Which operators carry a lower bound: 10 electrons in 6 orbitals of CuHF⁻ with its Cu–H bond stretched to 1.75 Å

CuHF⁻, bent to 120°, with its Cu–H bond stretched from 1.51 to 1.75 Å. It lies in the xy plane. We keep 10 electrons in 6 localized RHF/def2-SVP orbitals, and freeze the other 30. Filled in the mean field: 1 = p(F), 2 = pz(F), 3 = p′(F), 4 = d(Cu), 5 = σ(Cu–H). Empty: 6 = σ*(Cu–H).

Let a_p and b_p remove an up and a down electron from orbital p, and E_pq = a_p†a_q + b_p†b_q. Then H = Σ h_pq E_pq + ½ Σ (pq|rs) (E_pq E_rs − δ_qr E_ps) is defined by these rounded integrals, with h_pq = h_qp and (pq|rs) = (qp|rs) = (rs|pq). Any others are set to zero. That can drop small repulsion integrals, apart from their mean field, which we add to h. With that and the rounding, this H is only a model of the active space. Energies are in millihartree.
h11 = −5029, h22 = −5017, h33 = −5015, h44 = −3535, h55 = −2293, h66 = −2453, h13 = −6, h14 = 100, h15 = −51, h16 = 323, h34 = −22, h35 = −7, h36 = −149, h45 = 112, h46 = 267, h56 = −77
(11|11) = 818, (11|22) = 754, (11|33) = 754, (11|44) = 312, (11|55) = 181, (11|66) = 278, (22|22) = 854, (22|33) = 770, (22|44) = 288, (22|55) = 177, (22|66) = 271, (33|33) = 852, (33|44) = 288, (33|55) = 178, (33|66) = 272, (44|44) = 944, (44|55) = 310, (44|66) = 378, (55|55) = 471, (55|66) = 312, (66|66) = 303
(12|12) = 41, (13|13) = 41, (16|16) = 23, (23|23) = 42, (26|26) = 6, (36|36) = 8, (45|45) = 7, (46|46) = 36, (56|56) = 67
(11|14) = −13, (11|16) = −87, (11|36) = 28, (11|45) = −6, (11|46) = −18, (11|56) = 19, (22|14) = −10, (22|16) = −80, (22|36) = 30, (22|46) = −13, (22|56) = 18, (33|13) = 6, (33|14) = −10, (33|16) = −79, (33|36) = 34, (33|46) = −13, (33|56) = 18, (44|14) = −9, (44|15) = 11, (44|16) = 27, (44|34) = −6, (44|45) = −57, (44|46) = −142, (44|56) = 41, (55|16) = 14, (55|45) = −14, (55|46) = −18, (55|56) = −101, (66|16) = 6, (66|45) = −13, (66|46) = −25, (66|56) = −24
(16|36) = −6, (45|46) = 14

E₀ is the lowest energy of this finite-basis H for 10 electrons with total spin 0. ⟨H⟩ is linear in the moments γ_pq = ⟨E_pq⟩ and Γ(pq|rs) = ⟨E_pq E_rs⟩ − δ_qr γ_ps, the spin-free one- and two-electron reduced density matrices (RDMs). As H is real, we can take the state to be real, with γ_pq = γ_qp and Γ(pq|rs) = Γ(rs|pq) = Γ(qp|sr). Minimizing ⟨H⟩ over all values of the moments that meet a chosen set of necessary conditions is a semidefinite program, and gives a lower bound (the variational 2-RDM method, or bootstrap).

Our operators are the excitations E_pq, the triplet excitations M_pq = √6 b_p†a_q, the singlet pairs S_pq = b_q a_p + b_p a_q, the triplet pairs T_pq = √6 a_q a_p, the hole pairs S† and T†, and c_p = √2 a_p and c†. The square roots only clear fractions. Averaging a state over all directions of its spin leaves γ and Γ unchanged, so we always do so, for trial states too. Then γ and Γ determine the averages of our operators' products. Normal ordering gives
⟨M_pq†M_rs⟩ = 3δ_pr γ_qs − Γ(qp|rs) − 2Γ(qs|rp)
⟨S_pq†S_rs⟩ = Γ(pr|qs) + Γ(ps|qr)
For holes, add 2δ_pq w_rs + 2δ_rs w_pq − δ_ps w_rq − δ_rq w_ps to each Γ(pq|rs), where w = δ − γ.

The N-representability conditions that we impose are:
- Sum rules, two for the number of electrons and one for the total spin: R = Σ γ_pp − 10, R_pq = Σ_r Γ(pq|rr) − 9γ_pq and V_pq = Σ_r Γ(pr|rq) + 3γ_pq are zero.
- Box bounds: 0 ≤ γ_pp ≤ 2, 0 ≤ Γ(pp|qq) ≤ 4, and any other γ is within ±1 and Γ within ±2.
- ⟨A†A⟩ ≥ 0 for each single operator A above.
- The square O†O has ⟨O†O⟩ ≥ 0 for every real combination O of the operators in a chosen basis, so that their moment matrix ⟨A†B⟩ is positive semidefinite. It has a block for each type of operator, and the constant 1 counts as type E. Complete blocks give the P (S, T), Q (S†, T†) and G (E, M) conditions. With only two holes, Q alone would already be exact.

This H is small enough to diagonalize, so we do that first. To make a trial state, we take the main kets of the exact lowest state, and optimize and round their amplitudes. This trial state, which we don't normalize, gives an upper bound. In its kets, pq creates the singlet pair a_p†b_q† + a_q†b_p†, and pp creates a_p†b_p†.
ψ = 1000|11 22 33 44 55⟩ − 87|11 22 33 44 66⟩ − 35|11 22 33 55 66⟩ + 16|11 22 33 44 56⟩ − 15|22 33 44 55 66⟩ + 9|11 22 33 46 55⟩ + 5|11 22 33 45 66⟩ − 5|11 22 44 55 66⟩ − 4|11 22 36 44 55⟩ − 4|13 22 44 55 66⟩ − 4|15 22 33 44 66⟩ − 3|11 33 44 55 66⟩ + 3|14 22 33 55 66⟩
Its energy is U ≈ −22060.562, and its correlation energy, counted from its first ket, is 7.6. The orbitals hold 2.00, 2.00, 2.00, 2.00, 1.98 and 0.02 electrons. By the gap we mean U minus the lower bound, and by a gain or loss a rise or fall of the lower bound. We also use E₀ to judge our progress and decide when to stop.

We start with all 157 operators in the basis. The bound is then −22060.578, and the gap is 0.016. Adding the T1 and T2 conditions as well, ⟨O†O + OO†⟩ ≥ 0 for every cubic O, would leave 0.016. The question is which of our operators the bound needs, if we let the gap grow to a limit of about 2.8. Choices are made before rounding, and ties or very near ties are broken arbitrarily. Gains, losses and computed bounds follow from the rounded gaps, so a very small gain or loss shows as zero. Moments, matrix entries, weights and other diagnostics are each rounded from unrounded values, so they can disagree in the last digits, or show as zero when small. Numbers are computed in floating point unless they are called proved. Proved bounds are rounded outwards, and the windows between them come from the printed numbers, as do percentages. By the minimizer we mean the optimal moments, taken near their analytic centre if they aren't unique.

Leaving aside the smallest blocks:
block | operators | gap without it | gap with no other block
E | 37 | 0.016 | 14.87
M | 36 | 0.016 | 163.3
S | 21 | 0.016 | 2067
S† | 21 | 4.67 | 1336
T | 15 | 0.016 | 4255
T† | 15 | 0.016 | 4319

The dual solution is a certificate: it writes ⟨H⟩ as the bound plus nonnegative terms, such as weighted squares. A term's slack is its value in ψ, so the slacks add up to the gap and show where the bound, or ψ, falls short. In a tight certificate, an operator's square can therefore have a large weight only if the operator nearly annihilates ψ. A certificate's split into squares isn't unique, so squares that we quote in different places can come from different splits.

These are some of the certificate's main squares:
weight | operator | slack
393 | S13† − 0.1 S36† − 0.05 S11† + 0.03 S16† + … | 0.0002
227 | S11† − 0.18 S16† + 0.08 S33† + 0.07 S44† + … | 0.0001
202 | S44† − 0.29 S46† − 0.14 S45† − 0.06 S14† + … | 0.0001
30 | E56 + 0.09 E65 + … | 0.0001
24 | M16 − 0.11 M66 − 0.06 M44 − 0.05 M15 + … | <0.0001
Since S13† puts an electron into the nearly full p′(F), it nearly annihilates ψ, and its square averages to only 0.0001 there.
Since S11† puts an electron into the nearly full p(F), it nearly annihilates ψ, and its square averages to only 0.0009 there.
To see why E56 and E65 go together, note that E56|11 22 33 44 66⟩ = E65|11 22 33 44 55⟩. These kets have amplitudes −87 and 1000 in ψ, so they cancel in E56 + 0.087 E65. Its square averages to 0.0011 in ψ, against 0.016 for E56 alone.

Losses from leaving out sum rules instead: the R_pp → 0.000; the other R_pq → 0.000; the spin rules → 0.000; all but R → 0.000.

We first remove the whole of blocks E, S, T, T†, c and c†, which leaves a gap of 0.017. We then try removing each operator in turn, and drop M12, M22, M24, M25, M32, M33, M42, M52, S12†, S14†, S23†, S24†, S25†, S26†, S34† and S35†, which add little. That leaves a gap of 0.020. From here we remove one operator at a time. Removing an operator is like adding an infinite ε to its diagonal entry in the moment matrix. As ε grows, the bound falls at the rate Z, the operator's diagonal entry in the certificate's Gram matrix. But Z shrinks as other operators take over, at first over the range r = −Z/(dZ/dε). So Zr is a rough guide to the loss. It is usually too low, and far too low if the others can't take over fully. One extra solve gives Z and r for every operator, from the interior-point solver's Hessian on the central path at a barrier weight of gap/200. The first time, we try every removal by solving again. After that we try the four with the least Zr, five at random, and those that lost least when last tried. We take the one that loses least, and the tables show it with a random sample of the others that we tried.

Next we remove these, with the gap after each: M43 → 0.025; M53 → 0.028; M51 → 0.033.

With 38 operators left, the gap is 0.033. We try 13 removals, and show 5.
operator | Z | r | Zr | loss
M13 | 5.7 | 0.00064 | 0.004 | 0.017
M35 | 2.9 | 0.00057 | 0.002 | 8.00
M55 | 15 | 0.00036 | 0.005 | 76.1
M56 | 16 | 0.00031 | 0.005 | 19.34
M63 | 0.010 | 4.8 | 0.048 | 0.068
We remove M13, which moves an electron from p′(F) to p(F) and flips its spin.
The new minimizer has Γ(14|63) = −0.027 (0.000 in ψ; coefficient 0 in ⟨H⟩), γ33 = 2.000, γ66 = 0.020, Γ(11|33) = 3.998, Γ(13|31) = −1.999, Γ(13|64) = 0.013, Γ(44|66) = 0.034 and Γ(46|64) = −0.017. For O = M13 − 0.9 M46,
⟨O†O⟩ = [3γ33 − 2Γ(11|33) − Γ(13|31)] + 0.81[3γ66 − 2Γ(44|66) − Γ(46|64)] + 1.8[Γ(13|64) + 2Γ(14|63)] = 0.003 + 0.007 − 0.074 = −0.064, against 0.0075 in ψ.

With 37 operators left, the gap is 0.050. We try 15 removals, and show 7.
operator | Z | r | Zr | loss
M11 | 11 | 0.00029 | 0.003 | 57.8
M15 | 6.6 | 0.0021 | 0.014 | 46.4
M35 | 4.1 | 0.00087 | 0.004 | 9.41
M41 | 7.1 | 0.0023 | 0.016 | 0.058
M62 | 0.0024 | 6.1 | 0.015 | 0.023
S11† | 116 | 0.00039 | 0.045 | 164.2
S15† | 13 | 0.00013 | 0.002 | 0.081
We remove M62, which moves an electron from pz(F) to σ*(Cu–H) and flips its spin.
The new minimizer has Γ(16|22) = 0.014 (0.000 in ψ; coefficient −160 in ⟨H⟩, counting every term with this moment). For A = M26, B = M21 and C = M62,
⟨A†A⟩ = 3γ66 − 2Γ(22|66) − Γ(26|62) = 0.00057
⟨A†B⟩ = 3γ16 − Γ(12|26) − 2Γ(16|22) = −0.00057, ⟨B†B⟩ = 3γ11 − 2Γ(11|22) − Γ(12|21) = 0.00057
⟨A†C⟩ = −3Γ(26|26) = 0.050, ⟨B†C⟩ = −3Γ(12|62) = 0.000, ⟨C†C⟩ = 3γ22 − 2Γ(22|66) − Γ(26|62) = 5.94
So O = A + 0.7B − 0.01C has ⟨O†O⟩ = −0.00035, against 0.00032 in ψ.

With 36 operators left, the gap is 0.073. We try 12 removals, and show 7.
operator | Z | r | Zr | loss
M11 | 11 | 0.00033 | 0.004 | 57.8
M14 | 33 | 0.00060 | 0.020 | 26.06
M34 | 6.0 | 0.00065 | 0.004 | 53.3
M54 | 0.72 | 0.0062 | 0.004 | 0.029
M56 | 33 | 0.00069 | 0.023 | 19.81
M63 | 0.012 | 5.6 | 0.067 | 0.096
S13† | 273 | 0.00052 | 0.14 | 29.48
We remove M54, which moves an electron from d(Cu) to σ(Cu–H) and flips its spin. That makes S55† matter more: its loss rises from 9.87 to 24.10.
The new minimizer has Γ(15|46) = 0.039 (0.00 in ψ; coefficient 0 in ⟨H⟩), γ44 = 1.997, γ66 = 0.020, Γ(11|66) = 0.039, Γ(16|45) = −0.028, Γ(16|61) = −0.019, Γ(44|55) = 3.962 and Γ(45|54) = −1.98. For O = M16 + 0.6 M54,
⟨O†O⟩ = [3γ66 − 2Γ(11|66) − Γ(16|61)] + 0.36[3γ44 − 2Γ(44|55) − Γ(45|54)] − 1.2[2Γ(15|46) + Γ(16|45)] = 0.001 + 0.017 − 0.060 = −0.042, against 0.018 in ψ.

With 35 operators left, the gap is 0.102. We try 11 removals, and show 8.
operator | Z | r | Zr | loss
M15 | 5.4 | 0.0017 | 0.009 | 65.7
M34 | 6.6 | 0.0010 | 0.007 | 53.3
M41 | 16 | 0.0076 | 0.12 | 44.1
M63 | 0.012 | 5.8 | 0.070 | 0.101
M64 | 0.054 | 1.1 | 0.059 | 0.126
S15† | 24 | 0.00042 | 0.010 | 0.096
S16† | 88 | 0.00031 | 0.027 | 26.92
S66† | 1.4 | 0.39 | 0.55 | 17.59
We remove S15†, which puts a singlet pair into p(F) and σ(Cu–H).
The new minimizer has Γ(14|54) = 0.0014 (−0.0003 in ψ; coefficient 0 in ⟨H⟩). For A = S15†, B = S44† and C = S66†,
⟨A†A⟩ = 2 − γ11 − γ55 + Γ(11|55) + Γ(15|51) = 0.0002
⟨A†B⟩ = 2Γ(14|54) = 0.0027, ⟨B†B⟩ = 4 − 4γ44 + 2Γ(44|44) = 0.0060
⟨A†C⟩ = 2Γ(16|56) = 0.02, ⟨B†C⟩ = 2Γ(46|46) = −0.15, ⟨C†C⟩ = 4 − 4γ66 + 2Γ(66|66) = 3.96
So O = A − B − 0.04C has ⟨O†O⟩ = −0.0065, against less than 0.00001 in ψ.

With 34 operators left, the gap is 0.198. We try 13 removals, and show 8.
operator | Z | r | Zr | loss
M31 | 48 | 0.0042 | 0.20 | 172.3
M45 | 8.2 | 0.023 | 0.19 | 140.5
M46 | 18 | 0.0045 | 0.081 | 25.03
M63 | 0.015 | 7.1 | 0.11 | 0.160
M64 | 0.043 | 1.7 | 0.073 | 0.167
M65 | 0.29 | 0.31 | 0.090 | 0.421
S44† | 209 | 0.026 | 5.4 | 126.4
S66† | 1.4 | 0.58 | 0.81 | 20.07
We remove M63, which moves an electron from p′(F) to σ*(Cu–H) and flips its spin. That makes S66† matter more: its loss rises from 20.07 to 36.3.
The new minimizer has Γ(16|33) = 0.015 (0.000 in ψ; coefficient −158 in ⟨H⟩). For A = M36, B = M31 and C = M63,
⟨A†A⟩ = 3γ66 − 2Γ(33|66) − Γ(36|63) = 0.0021
⟨A†B⟩ = 3γ16 − Γ(13|36) − 2Γ(16|33) = −0.0022, ⟨B†B⟩ = 3γ11 − 2Γ(11|33) − Γ(13|31) = 0.0025
⟨A†C⟩ = −3Γ(36|36) = 0.097, ⟨B†C⟩ = −3Γ(13|63) = 0.000, ⟨C†C⟩ = 3γ33 − 2Γ(33|66) − Γ(36|63) = 5.93
So O = A + 0.6B − 0.02C has ⟨O†O⟩ = −0.0011, against 0.0014 in ψ.

With 33 operators left, the gap is 0.358. We try 13 removals, and show 6.
operator | Z | r | Zr | loss
M14 | 12 | 0.0022 | 0.026 | 26.63
M16 | 119 | 0.0026 | 0.31 | 166.8
M34 | 6.1 | 0.0093 | 0.057 | 53.2
M61 | 0.047 | 3.7 | 0.17 | 0.195
M64 | 0.051 | 2.6 | 0.13 | 0.227
S16† | 96 | 0.00084 | 0.081 | 70.0
We remove M61, which moves an electron from p(F) to σ*(Cu–H) and flips its spin. That makes S66† matter more: its loss rises from 36.3 to 105.4.
The new minimizer has Γ(55|66) = 0.018 (0.007 in ψ) and Γ(11|66) = 0.047 (0.037 in ψ). For A = M16, B = M56, C = M65 and D = M61,
⟨A†A⟩ = 3γ66 − 2Γ(11|66) − Γ(16|61) = 0.0034
⟨A†B⟩ = −2Γ(15|66) − Γ(16|65) = −0.0063, ⟨B†B⟩ = 3γ66 − 2Γ(55|66) − Γ(56|65) = 0.0460
⟨A†C⟩ = −3Γ(16|56) = −0.071, ⟨B†C⟩ = −3Γ(56|56) = 0.519, ⟨C†C⟩ = 3γ55 − 2Γ(55|66) − Γ(56|65) = 5.92
⟨A†D⟩ = −3Γ(16|16) = 0.128, ⟨B†D⟩ = −3Γ(16|56) = −0.071, ⟨C†D⟩ = 3γ15 − 2Γ(15|66) − Γ(16|65) = 0.00, ⟨D†D⟩ = 3γ11 − 2Γ(11|66) − Γ(16|61) = 5.93
So O = A − B + 0.1C − 0.03D has ⟨O†O⟩ = −0.0034, against 0.0013 in ψ.

With 32 operators left, the gap is 0.553. We try 10 removals, and show 8.
operator | Z | r | Zr | loss
M14 | 13 | 0.0051 | 0.066 | 44.2
M16 | 77 | 0.011 | 0.85 | 329
M34 | 6.4 | 0.011 | 0.070 | 53.2
M35 | 6.6 | 0.011 | 0.073 | 11.23
M64 | 0.048 | 3.1 | 0.15 | 0.220
M65 | 0.26 | 0.75 | 0.20 | 0.457
S36† | 37 | 0.0030 | 0.11 | 137.1
S55† | 157 | 0.018 | 2.8 | 56.7
We remove M64, which moves an electron from d(Cu) to σ*(Cu–H) and flips its spin. That makes S66† matter more: its loss rises from 105.4 to 174.4.
The new minimizer has Γ(44|66) = 0.041 (0.033 in ψ) and Γ(66|66) = 0.025 (0.018 in ψ). For A = M46, B = M66, C = M31 and D = M64,
⟨A†A⟩ = 3γ66 − 2Γ(44|66) − Γ(46|64) = 0.0172
⟨A†B⟩ = −3Γ(46|66) = −0.0024, ⟨B†B⟩ = 3γ66 − 3Γ(66|66) = 0.005
⟨A†C⟩ = −Γ(13|46) − 2Γ(16|43) = 0.0065, ⟨B†C⟩ = −Γ(13|66) − 2Γ(16|63) = 0.0008, ⟨C†C⟩ = 3γ11 − 2Γ(11|33) − Γ(13|31) = 0.004
⟨A†D⟩ = −3Γ(46|46) = 0.268, ⟨B†D⟩ = 3γ46 − 3Γ(46|66) = 0.108, ⟨C†D⟩ = −Γ(13|64) − 2Γ(14|63) = 0.00, ⟨D†D⟩ = 3γ44 − 2Γ(44|66) − Γ(46|64) = 5.92
So O = A + 0.8B − 0.7C − 0.06D has ⟨O†O⟩ = −0.013, against 0.0039 in ψ.

With 31 operators left, the gap is 0.773. We try 15 removals, and show 6.
operator | Z | r | Zr | loss
M15 | 16 | 0.019 | 0.30 | 113.0
M34 | 7.2 | 0.016 | 0.12 | 53.2
M41 | 15 | 0.043 | 0.65 | 60.3
M65 | 0.19 | 1.0 | 0.19 | 0.450
S45† | 152 | 0.0018 | 0.27 | 29.6
S46† | 105 | 0.031 | 3.3 | 142.7
We remove M65, which moves an electron from σ(Cu–H) to σ*(Cu–H) and flips its spin. That makes S66† matter more: its loss rises from 174.4 to 299.
The new minimizer has Γ(55|66) = 0.034 (0.007 in ψ) and Γ(45|66) = 0.011 (−0.003 in ψ; coefficient −26 in ⟨H⟩). For A = M56, B = M66, C = M46 and D = M65,
⟨A†A⟩ = 3γ66 − 2Γ(55|66) − Γ(56|65) = 0.054
⟨A†B⟩ = −3Γ(56|66) = −0.004, ⟨B†B⟩ = 3γ66 − 3Γ(66|66) = 0.012
⟨A†C⟩ = −2Γ(45|66) − Γ(46|65) = −0.012, ⟨B†C⟩ = −3Γ(46|66) = −0.007, ⟨C†C⟩ = 3γ66 − 2Γ(44|66) − Γ(46|64) = 0.022
⟨A†D⟩ = −3Γ(56|56) = 0.55, ⟨B†D⟩ = 3γ56 − 3Γ(56|66) = 0.14, ⟨C†D⟩ = −3Γ(46|56) = 0.06, ⟨D†D⟩ = 3γ55 − 2Γ(55|66) − Γ(56|65) = 5.89
So O = A + 0.8B + 0.6C − 0.1D has ⟨O†O⟩ = −0.039, against 0.0067 in ψ.

Every removal that we try now would take the gap past our limit, so we stop. A check of all the removals shows that the cheapest, of M35, would raise it to 12.47. We end with these 30 operators, for which the bound is −22061.785 and the gap is 1.223:
Block M: M11, M14, M15, M16, M21, M23, M26, M31, M34, M35, M36, M41, M44, M45, M46, M55, M56, M66
Block S†: all but S12†, S14†, S15†, S23†, S24†, S25†, S26†, S34† and S35†

Losses don't add. Two operators that can stand in for each other lose more together than the sum, and two that need each other lose less. We try a random 40 of the 315 pairs that share an orbital or a block. These are the three that lose most relative to the sum, the two that lose least, and three more at random:
A | B | without A | without B | without both
M14 | M41 | 44.1 | 96.1 | 175.9
M16 | M45 | 354 | 140.9 | 456
M16 | M66 | 354 | 348 | 530
M16 | S13† | 354 | 160.5 | 655
M46 | M56 | 101.5 | 160.3 | 286.4
M55 | S56† | 291.0 | 150.7 | 948
S16† | S36† | 171.1 | 180.8 | 307
S33† | S36† | 318 | 180.8 | 363

The sum-of-squares certificate for the conditions that we chose, rounded to rational numbers and verified in exact arithmetic, proves E₀ ≥ −22061.786. These are some of its main squares:
weight | operator | slack
231 | S11† − 0.34 S16† − 0.07 S36† + 0.07 S46† + … | 0.07
220 | S44† − 0.28 S46† − 0.14 S45† + 0.04 S66† + … | 0.04
188 | S55† − 0.19 S56† + 0.09 S66† − 0.07 S45† + … | 0.02
183 | S45† + 0.18 S46† − 0.06 S56† + … | 0.03
64 | M16 + 0.52 M44 + 0.5 M66 + 0.46 M55 + … | 0.12
43 | M55 + 0.54 M66 + 0.43 M44 + 0.26 M56 + … | 0.07
Note that S44†|11 22 33 55 66⟩ = S66†|11 22 33 44 55⟩. These kets have amplitudes −35 and 1000 in ψ, so they cancel in S44† + 0.035 S66†. Its square averages to 0 in ψ, against 0.0049 for S44† alone.

With the trial state, we have proved −22061.786 ≤ E₀ ≤ −22060.561, a window of 1.225, or 16% of ψ's correlation energy. Our earlier diagonalization gave E₀ ≈ −22060.577, so the lower bound is off by 1.209 and the upper by 0.016.